Energy bounds for the spin-½ Heisenberg chain with bonds from the substitution A → AB, B → BAA

An infinite chain has spins Sₙ of length ½ (ħ = 1). A bond of type A adds Sₙ·Sₙ₊₁ to H, and one of type B adds −0.5 Sₙ·Sₙ₊₁. The letters are those of the infinite word that A → AB, B → BAA generates. Bound the ground-state energy per site, e.

Bounds are rounded outwards (lower ones down, upper ones up). Gaps come from the printed bounds.

The word begins ABBAABAAABABBAAABABABBAA. The letter counts transform by [[1, 2], [1, 1]], with leading eigenvalue 1 + √2, so A and B have frequencies 2 − √2 and −1 + √2. Counting longer words in the substituted ones gives theirs likewise. Share each term equally among the windows of three spins that hold it. H is the sum of the windows' operators, so e is at least the mean of their lowest levels.

bonds | frequency | operator | lowest level
AA | (2 − √2)/2 | 0.5 S₁·S₂ + 0.5 S₂·S₃ | −0.5
AB | (2 − √2)/2 | 0.5 S₁·S₂ − 0.25 S₂·S₃ | −(1 + 2√7)/16 ≈ −0.3932
BA | (2 − √2)/2 | −0.25 S₁·S₂ + 0.5 S₂·S₃ | −(1 + 2√7)/16 ≈ −0.3932
BB | (−4 + 3√2)/2 | −0.25 S₁·S₂ − 0.25 S₂·S₃ | −0.125

So e ≥ −0.3920.

On four spins equal shares give −0.3860. Shares may depend on the word, if they still add up along the chain. These optimized and rounded ones do better:

bonds | frequency | operator | lowest level
AAA | (−4 + 3√2)/2 | 0.35 S₁·S₂ + 0.3 S₂·S₃ + 0.35 S₃·S₄ | −(5 + √37)/20 ≈ −0.55414
AAB | 3 − 2√2 | 0.35 S₁·S₂ + 0.6 S₂·S₃ − 0.25 S₃·S₄ | −0.53264
ABA | 3 − 2√2 | 0.05 S₁·S₂ + 0.05 S₃·S₄ | −0.075
ABB | (−4 + 3√2)/2 | 0.05 S₁·S₂ − 0.2 S₂·S₃ − 0.05 S₃·S₄ | −0.08808
BAA | 3 − 2√2 | −0.25 S₁·S₂ + 0.6 S₂·S₃ + 0.35 S₃·S₄ | −0.53264
BAB | (−4 + 3√2)/2 | −0.25 S₁·S₂ + 0.9 S₂·S₃ − 0.25 S₃·S₄ | −(2 + √151)/20 ≈ −0.71441
BBA | (−4 + 3√2)/2 | −0.05 S₁·S₂ − 0.2 S₂·S₃ + 0.05 S₃·S₄ | −0.08808

So e ≥ −0.3710.

On five spins equal shares give −0.3759. These optimized and rounded ones do better:

bonds | frequency | operator | lowest level
AAAB | (−4 + 3√2)/2 | 0.15 S₁·S₂ + 0.35 S₂·S₃ + 0.6 S₃·S₄ − 0.2 S₄·S₅ | −0.6140
AABA | (−4 + 3√2)/2 | 0.1 S₁·S₂ + 0.15 S₂·S₃ − 0.05 S₃·S₄ | −0.1358
AABB | (10 − 7√2)/2 | 0.1 S₁·S₂ + 0.2 S₂·S₃ − 0.3 S₃·S₄ | −0.2145
ABAA | (10 − 7√2)/2 | 0.05 S₁·S₂ + 0.2 S₃·S₄ + 0.1 S₄·S₅ | −(9 + 4√3)/80 ≈ −0.1991
ABAB | (−4 + 3√2)/2 | 0.05 S₁·S₂ − 0.15 S₂·S₃ + 0.5 S₃·S₄ − 0.15 S₄·S₅ | −0.4273
ABBA | (−4 + 3√2)/2 | 0 | 0
BAAA | (−4 + 3√2)/2 | −0.25 S₁·S₂ + 0.65 S₂·S₃ + 0.45 S₃·S₄ + 0.2 S₄·S₅ | −0.7135
BAAB | (10 − 7√2)/2 | −0.25 S₁·S₂ + 0.7 S₂·S₃ + 0.7 S₃·S₄ − 0.2 S₄·S₅ | −0.7809
BABA | (10 − 7√2)/2 | −0.1 S₁·S₂ + 0.45 S₂·S₃ − 0.1 S₃·S₄ | −(5 + 2√133)/80 ≈ −0.3508
BABB | −7 + 5√2 | −0.1 S₁·S₂ + 0.5 S₂·S₃ − 0.35 S₃·S₄ | −(1 + 2√271)/80 ≈ −0.4241
BBAA | (−4 + 3√2)/2 | −0.25 S₂·S₃ + 0.2 S₃·S₄ + 0.1 S₄·S₅ | −0.2037

So e ≥ −0.3619.

From above, cut the chain into blocks in symmetrized ground states, so that cut bonds average to zero. For example, open blocks have ground energies −0.750 for A, −0.125 for B, −1.616 for AAA, −1.094 for AAB, −1.521 for ABA, −0.908 for ABB and −0.866 for BAB. Optimized cuts give e ≤ −0.316 for blocks of up to 2 spins, −0.344 for 4, −0.3477 for 6, −0.3498 for 8, −0.3507 for 10, −0.3516 for 12 and −0.3519 for 14. With up to six, the main blocks are AAABA (30% of the spins), BAAA (15%) and BAAAB (12%). After 8 substitutions A and B become blocks of 985 and 1393 spins that tile the chain with the frequencies of A and B. On them, matrix-product states of bond dimension 16 have energies of at most −348.908 and −493.679, so the mean energy over the mean length gives e ≤ −0.35431.

In the optimized lower bounds below, each window may pass to the next any operator on their common spins, which can beat the shares printed above. A gap is the distance to −0.35431, as a fraction of |e| ≈ 0.35431.

spins | words | equal shares | gap | optimized | gap | time
3 | 4 | −0.3920 | 11% | −0.3920 | 11% | 0.2 s
4 | 7 | −0.3860 | 8.9% | −0.367 | 3.6% | 0.3 s
5 | 11 | −0.3759 | 6.1% | −0.3595 | 1.5% | 0.9 s
6 | 15 | −0.373 | 5.3% | −0.3576 | 0.93% | 2 s
7 | 18 | −0.370 | 4.4% | −0.35530 | 0.28% | 3 s
8 | 22 | −0.368 | 3.9% | −0.35501 | 0.20% | 19 s

Hence −0.35501 ≤ e ≤ −0.35431. The lower bound comes from the optimized windows of eight spins in this table, by a separate certificate that is not printed.